The vorticity at which a superconducting ring nucleates in a non-uniform field

The linearized Ginzburg–Landau operator H = (−i∇ − A)² + 4r² acts on the continuum ring 1/3 < r < 1, with ∂ψ/∂r = 0 at r = 1/3 and ∂ψ/∂r = 0 at r = 1. The field is B = 4 − 4r², in the hole too, so A_φ = 2r − r³. Which angular factor e^(imφ) has the lowest level E, and what is E?

Bounds are rounded outwards (lower ones down, upper ones up). Gaps come from the printed numbers.

The enclosed flux is Φ = 2r² − r⁴ quanta, and sector m has the potential (m − Φ)²/r² + 4r². Since 17/81 ≤ Φ ≤ 1, any m < 0 or m > 1 has a higher potential everywhere than the nearer of those two, and can't be lowest. Put r = 1/3 + (2/3)x and call the radial function f(x). For f > 0 obeying the boundary conditions, a sector's lowest level lies within the range of Hf/f (Barta). When its numerator and denominator are expanded in x^j(1 − x)^(n − j), with n the larger degree, Hf/f is a weighted mean of the ratios of their coefficients. Numerical solutions suggest separating the sectors at 3.

m = 1: Hf = [−(6561 + 26244x + 26244x²)f″ − (13122 + 26244x)f′ + (17680 − 22400x + 22912x² + 82432x³ + 21760x⁴ − 20480x⁵ − 2048x⁶ + 4096x⁷ + 1024x⁸)f]/(2916 + 11664x + 11664x²), with f′(1) = 0 and f′(0) = 0.
  f = 7 + 5x² − 16x³ + 20x⁴ − 12x⁵ + 3x⁶, f′ = 10x − 48x² + 80x³ − 60x⁴ + 18x⁵,
  Hf/f = (29075 + 39698x + 649272x² − 906200x³ − 461905x⁴ + 2258546x⁵ − 1639360x⁶ + 442304x⁷ − 80320x⁸ − 185088x⁹ + 104832x¹⁰ + 14336x¹¹ − 17408x¹² + 1536x¹⁴)/(10206 + 40824x + 48114x² + 5832x³ − 34992x⁴ + 5832x⁵ + 51030x⁶ − 52488x⁷ + 17496x⁸).
The ratios are 29075/10206 ≈ 2.85, 446748/183708 ≈ 2.43, 3811171/1507572 ≈ 2.53, 20564808/7482456 ≈ 2.75, 72879550/25096554 ≈ 2.90, 177230556/60183324 ≈ 2.94, 308172020/106496694 ≈ 2.89, 396291072/141478488 ≈ 2.80, 386528463/142074810 ≈ 2.72, 289852452/107550828 ≈ 2.70, 166108563/60530328 ≈ 2.74, 70195896/24599376 ≈ 2.85, 20260368/6833646 ≈ 2.96, 3455460/1163484 ≈ 2.97, 249318/91854 ≈ 2.71, all below 3.

m = 0: Hf = [−(6561 + 13122x)f″ − 13122f′ + (2452 + 14168x + 25680x² + 10336x³ − 9280x⁴ − 1920x⁵ + 1792x⁶ + 512x⁷)f]/(2916 + 5832x).
  f = 14 − 7x² + 6x³ − x⁴, f′ = −14x + 18x² − 4x³,
  Hf/f = (63091 + 164786x − 143750x² + 135096x³ − 113562x⁴ + 20340x⁵ + 63192x⁶ − 22704x⁷ − 7392x⁸ + 4544x⁹ + 640x¹⁰ − 256x¹¹)/(20412 + 40824x − 10206x² − 11664x³ + 16038x⁴ − 2916x⁵).
The ratios are 63091/20412 ≈ 3.09, 858787/265356 ≈ 3.24, 4974115/1520694 ≈ 3.27, 16666731/5101542 ≈ 3.27, 36386556/11190150 ≈ 3.25, 54686196/16928838 ≈ 3.23, 57927420/18098154 ≈ 3.20, 43392996/13724154 ≈ 3.16, 22640553/7259382 ≈ 3.12, 7891425/2558790 ≈ 3.08, 1668681/542376 ≈ 3.08, 164025/52488 ≈ 3.13, all above 3.

So the ground state has m = 1. Polynomials fitted to flatten Hf/f about the numerical energies, checked exactly, for it and for m = 0, which lies about 0.365 higher:
degree | E ≥ | E ≤ | m = 0 level ≥ | ≤ | E's gap/splitting | seconds
3 | 1.7 | 5.7 | 2.70 | 3.36 | 11 | 0.02
4 | 2.0 | 3.9 | 3.09 | 3.23 | 5.2 | 0.02
6 | 2.69 | 2.93 | 3.156 | 3.180 | 0.66 | 0.02
8 | 2.790 | 2.819 | 3.1676 | 3.1698 | 0.079 | 0.03
11 | 2.80366 | 2.80465 | 3.168723 | 3.168779 | 0.0027 | 0.05
15 | 2.8041460 | 2.8041551 | 3.16875118 | 3.16875157 | 2.5e-5 | 0.06
20 | 2.804150531 | 2.804150553 | 3.16875137625 | 3.16875137696 | 6.0e-8 | 0.09

The candidate sectors' lowest levels are about 3.169 (m = 0) and 2.804 (m = 1). The commutator bound H ≥ B + 4r² would claim 4, which is false here: it omits a boundary term.

The lowest sector as B is scaled:
factor | m | lower | upper
0.3 | 0 | 2.2689 | 2.2690
0.55 | 0 | 2.4793 | 2.4794
0.85 | 0 | 2.8946 | 2.8947
1 | 1 | 2.8041 | 2.8042
1.1 | 1 | 2.7253 | 2.7254
So E is lower at factor 1 than at 0.85, although the field is stronger.